Order of two Bloch levels at k = (1, 0) in a centred rectangular lattice with plane group cm

A particle in the infinite continuum has H = −∇² + V, with

V = −1.5 C₁ + 0.4 C₂
C₁ = cos x sin y
C₂ = sin 2y

The coordinates are the phases bᵢ·r of the conventional cell's reciprocal basis, so ∇² = ∂x² + 1.5∂y², with energies in units of ħ²b₁²/2m. Reciprocal vectors G = (h, j) have integer entries with h + j even, and |G|² = h² + 1.5j².

At Bloch vector k = (1, 0), sector A is even under (x, y) → (−x, y). Sector B is odd under (−x, y). Bound their lowest levels, E_A and E_B, and Δ = E_B − E_A.

Bounds are rounded outwards (lower ones down, upper ones up). Percentages, and bounds on Δ for this V, come from the printed numbers.

Term by term V ≥ −(1.5×1 + 0.4×1) = −1.9, and subdividing the cell proves V ≥ v = −1.67.

Sector A has symmetrized waves of kinetic energy 1, 1.5, 1.5, …, of which seven are needed.

function | kinetic energy t | mean square
f₁ = cos x | 1 | 1/2
f₂ = cos y | 1.5 | 1/2
f₃ = sin y | 1.5 | 1/2
f₄ = cos 2x sin y | 5.5 | 1/4
f₅ = cos x cos 2y | 7 | 1/4
f₆ = cos x sin 2y | 7 | 1/4
f₇ = cos 3y | 13.5 | 1/2

C₁f₁ = (1/2) f₃ + (1/2) f₄
C₂f₁ = f₆
Vf₁ = −0.75 f₃ − 0.75 f₄ + 0.4 f₆
C₁f₃ = (1/2) f₁ − (1/2) f₅
C₂f₃ = (1/2) f₂ − (1/2) f₇
Vf₃ = −0.75 f₁ + 0.2 f₂ + 0.75 f₅ − 0.2 f₇

So f₁ has energy θ = 1, and squared couplings (after normalization) w₃ = 0.75² = 0.5625, w₄ = 0.75²/2 = 0.28125 and w₆ = 0.4²/2 = 0.08. Orthogonal to f₁ and f₃, H ≥ t + v ≥ 1.5 − 1.67 = −0.17. So E = −0.21 is a lower bound if the Schur complement of H − E on f₁ and f₃ is nonnegative. Each other function lowers that by at most the product of its couplings over t + v − E, which leaves 1/2 × [[a, b], [b, c]], with
a = 1.21 − 0.28125/4.04 − 0.08/5.54 ≥ 1.125
c = 1.71 − 0.04/0.04 − 0.28125/5.54 − 0.04/12.04 ≥ 0.655
b = −0.75
As a > 0 and ac ≥ b², E_A ≥ −0.21. From above, f₁ + u f₃ has energy (1 − 1.5 u + 1.5 u²)/(1 + u²), and u = 0.72 gives E_A ≤ 0.46.

Sector B starts at t = 1, 5.5, 5.5, …, of which eight are needed.

function | t | mean square
g₁ = sin x | 1 | 1/2
g₂ = sin 2x sin y | 5.5 | 1/4
g₃ = sin 2x cos y | 5.5 | 1/4
g₄ = sin x sin 2y | 7 | 1/4
g₅ = sin x cos 2y | 7 | 1/4
g₆ = sin 3x | 9 | 1/2
g₇ = sin 3x cos 2y | 15 | 1/4
g₈ = sin 2x cos 3y | 17.5 | 1/4

C₁g₁ = (1/2) g₂
C₂g₁ = g₄
Vg₁ = −0.75 g₂ + 0.4 g₄
C₁g₂ = (1/4) g₁ − (1/4) g₅ + (1/4) g₆ − (1/4) g₇
C₂g₂ = (1/2) g₃ − (1/2) g₈
Vg₂ = −0.375 g₁ + 0.2 g₃ + 0.375 g₅ − 0.375 g₆ + 0.375 g₇ − 0.2 g₈

Here θ = 1, and w₂ = 0.75²/2 = 0.28125 and w₄ = 0.4²/2 = 0.08. Keeping g₁ and g₂, with E = 0.918 below 5.5 − 1.67:
a = 0.082 − 0.08/4.412 ≥ 0.0638
c = 2.291 − 0.02/2.912 − 0.0703125/4.412 − 0.140625/6.412 − 0.0703125/12.412 − 0.02/14.912 ≥ 2.2392
b = −0.375
As a > 0 and ac ≥ b², E_B ≥ 0.918. From above, g₁ + u g₂ has energy (1 − 0.75 u + 2.75 u²)/(1 + 0.5 u²), and u = 0.16 gives E_B ≤ 0.939.

So far 0.458 ≤ Δ ≤ 1.149, which already puts A lower. Now let P project on a sector's n functions of least kinetic energy, listed above or not. Ritz's upper bound ignores the rest. Schur's lower bound keeps the couplings to them, but lowers V to −1.67 among them. Aronszajn's lowers W = V + 1.67 ≥ 0 to WP(PWP)⁻¹PW, and also bounds the second level, which Temple's inequality needs.

sector | n | Ritz (upper) | Schur | Aronszajn | Temple | (upper − best lower)/splitting | time
A | 1 | 1.00 | −0.56 | −0.28 | no bound | 235% | 4 ms
A | 3 | 0.447 | 0.356 | 0.364 | 0.058 | 15% | 3 ms
A | 7 | 0.3804 | 0.3781 | 0.3782 | 0.3570 | 0.40% | 3 ms
A | 16 | 0.378446 | 0.378429 | 0.378429 | 0.378100 | 0.0031% | 3 ms
A | 36 | 0.37843049 | 0.37843048 | 0.37843048 | 0.37843044 | 1.8×10⁻⁶% | 4 ms
B | 1 | 1.00 | 0.88 | 0.89 | 0.87 | 20% | 3 ms
B | 3 | 0.939 | 0.918 | 0.919 | 0.916 | 3.7% | 3 ms
B | 8 | 0.92408 | 0.92395 | 0.92395 | 0.92364 | 0.024% | 3 ms
B | 19 | 0.92396390 | 0.92396380 | 0.92396380 | 0.92396322 | 1.8×10⁻⁵% | 6 ms

Hence 0.54553331 ≤ Δ ≤ 0.54553342, and A is lower. Among all the levels at this k (uncertified), E_A is band 1 and E_B is band 2.

First-order perturbation theory gives Δ = 0, missing the splitting. Second order gives 1 − 0.5625/0.5 − 0.28125/4.5 − 0.08/6 ≈ −0.200833 for A, which is provably too low, by about 106% of |Δ|. For B it gives 1 − 0.28125/4.5 − 0.08/6 ≈ 0.924167, which is provably too high, by about 0.037% of |Δ|.

By Hellmann–Feynman, ⟨C⟩ is a level's slope in that term's amplitude. Every term has mean 0 in f₁ and g₁. The means in the converged states are uncertified, and the last column is proved.

term | mean in state A | in state B | Δ without the term
C₁ | 0.54 | 0.08 | [−0.000001, 0.000001]
C₂ | −0.13 | −0.07 | [0.532, 0.533]